Sharing out the kinetic energy in H₇⁶⁺ as a piece of the simple cubic lattice

Nuclei 1–7, each of charge 1, are fixed at (0,0,0), (0,1,1), (1,0,0), (1,0,1), (1,1,1), (2,0,0) and (2,1,1), in units of 1.2. An electron in ℝ³, at distances r₁, …, r₇ from them, has H = −½Δ − 1/r₁ − … − 1/r₇ in atomic units. How well do fragments of fewer than 7 nuclei bound its ground energy E from below?

Bounds are rounded outwards (lower ones down, upper ones up). Gaps, and the percentages of them closed, come from the printed bounds.

The point group C₂v makes the sites within {1,2,6,7} and {3,5} equivalent. The distances are
site | to 1 | to 2 | to 3 | to 4 | to 5 | to 6 | to 7
1 | 0 | 1.70 | 1.2 | 1.70 | 2.08 | 2.4 | 2.94
3 | 1.2 | 2.08 | 0 | 1.2 | 1.70 | 1.2 | 2.08
4 | 1.70 | 1.70 | 1.2 | 0 | 1.2 | 1.70 | 1.70

If H is an average of Hamiltonians with charges on fewer sites, E is at least the average of their ground energies, since H's ground state is a trial state for each of these fragments. If each fragment's weight is shared among its images under C₂v, it's enough to match the total charges 4 on {1,2,6,7}, 2 on {3,5} and 1 on {4}. Single atoms do best with charge 7 each and the weights 4/7, 2/7 and 1/7, which gives E ≥ −24.5. For more sites, a search with linear programs picks weights, and charges in steps of 0.5. Beyond pairs it skips some sets of sites, favouring the most spread out. Pairs are certified in spheroidal coordinates, larger fragments by Birman–Schwinger.

With nearest-neighbour pairs:
−½Δ − 5/r₁ − 2/r₃ (sites 1.2 apart) ≥ −14.18, weight 4/5
−½Δ − 2/r₃ − 5/r₄ (sites 1.2 apart) ≥ −14.18, weight 1/5
The charges add up: (4/5)(5) = 4 on {1,2,6,7}; (4/5)(2) + (1/5)(2) = 2 on {3,5}; (1/5)(5) = 1 on {4}. So E ≥ −(4/5)(14.18) − (1/5)(14.18) ≥ −14.18.

With all pairs:
−½Δ − 3.5/r₁ − 3.5/r₄ (sites 1.70 apart) ≥ −8.35, weight 2/7
−½Δ − 3.5/r₁ − 3.5/r₇ (sites 2.94 apart) ≥ −7.33, weight 3/7
−½Δ − 3.5/r₃ − 3.5/r₅ (sites 1.70 apart) ≥ −8.35, weight 2/7
The charges add up: (2/7)(3.5) + (3/7)(7) = 4 on {1,2,6,7}; (2/7)(7) = 2 on {3,5}; (2/7)(3.5) = 1 on {4}. So E ≥ −(2/7)(8.35) − (3/7)(7.33) − (2/7)(8.35) ≥ −7.92.

With triples:
−½Δ − 2/r₁ − 2/r₄ − 2/r₇ (sites 1.70, 2.94, 1.70 apart) ≥ −4.52, weight 1/4
−½Δ − 2.5/r₁ − 2/r₄ − 2.5/r₇ ≥ −5.42, weight 1/10
−½Δ − 2.5/r₁ − 2.5/r₅ − 2.5/r₆ (sites 2.08, 2.4, 2.08 apart) ≥ −5.73, weight 1/2
−½Δ − 2.5/r₃ − 2/r₄ − 2.5/r₅ (sites 1.2, 1.70, 1.2 apart) ≥ −6.97, weight 3/20
The charges add up: (1/4)(4) + (1/10)(5) + (1/2)(5) = 4 on {1,2,6,7}; (1/2)(2.5) + (3/20)(5) = 2 on {3,5}; (1/4)(2) + (1/10)(2) + (3/20)(2) = 1 on {4}. So E ≥ −(1/4)(4.52) − (1/10)(5.42) − (1/2)(5.73) − (3/20)(6.97) ≥ −5.59.

With quadruples:
−½Δ − 2/r₁ − 2/r₂ − 2/r₆ − 2/r₇ (sites 1.70, 2.4, 2.94, 2.94, 2.4, 1.70 apart) ≥ −5.13, weight 3/37
−½Δ − 1.5/r₁ − 1.5/r₃ − 1.5/r₅ − 1.5/r₇ (sites 1.2, 2.08, 2.94, 1.70, 2.08, 1.2 apart) ≥ −4.33, weight 8/37
−½Δ − 1.5/r₁ − 1/r₄ − 1.5/r₅ − 1.5/r₆ (sites 1.70, 2.08, 2.4, 1.2, 1.70, 2.08 apart) ≥ −3.75, weight 4/37
−½Δ − 2/r₁ − 1.5/r₄ − 2/r₅ − 2/r₆ ≥ −5.65, weight 22/37
The charges add up: (3/37)(8) + (8/37)(3) + (4/37)(3) + (22/37)(4) = 4 on {1,2,6,7}; (8/37)(3) + (4/37)(1.5) + (22/37)(2) = 2 on {3,5}; (4/37)(1) + (22/37)(1.5) = 1 on {4}. So E ≥ −(3/37)(5.13) − (8/37)(4.33) − (4/37)(3.75) − (22/37)(5.65) ≥ −5.12.

All 7 nuclei together, with 12 Sturmian shells each, give −4.8013 ≤ E ≤ −4.7972 in 2.6 s. Gaps are measured from −4.7972.
fragments | site sets tried | lower | gap/(−E) | previous gap closed | added time
atoms | 3 | −24.5 | 411% | – | –
nearest-neighbour pairs | 2 | −14.18 | 196% | 52% | 0.2 s
all pairs | 8 | −7.92 | 65% | 67% | 0.2 s
triples | 9 | −5.59 | 17% | 75% | 12 s
quadruples | 9 | −5.12 | 6.7% | 59% | 18 s

By weight, the chosen pairs are 2.23 apart, against 1.81 over all 21 pairs. Searching again without one pair and its equivalents takes −7.92 to −8.11 for {1,4}, −7.97 for {1,7} and −7.93 for {3,5}. The pair bound lets each fragment choose its own state, with these uncertified moments:
state | ⟨−½Δ⟩ | ⟨1/r⟩ at 1,2,6,7 | ⟨1/r⟩ at 3,5 | ⟨1/r⟩ at 4
{1,4}, charges 3.5, 3.5 | 5.61 | 1.99 | – | 1.99
{1,7}, charges 3.5, 3.5 | 6.09 | 1.92 | – | –
{3,5}, charges 3.5, 3.5 | 5.61 | – | 1.99 | –
all 7 | 1.1 | 0.680 | 1.02 | 1.12
On average they pay 5.82 of kinetic energy for 13.7 of attraction, where the real state pays 1.1 for 5.9.

The nuclei repel by at least 12.56, so the −7.92 from all pairs, unlike the atoms' bound, puts this geometry above −0.5, the energy of hydrogen and 6 distant bare nuclei.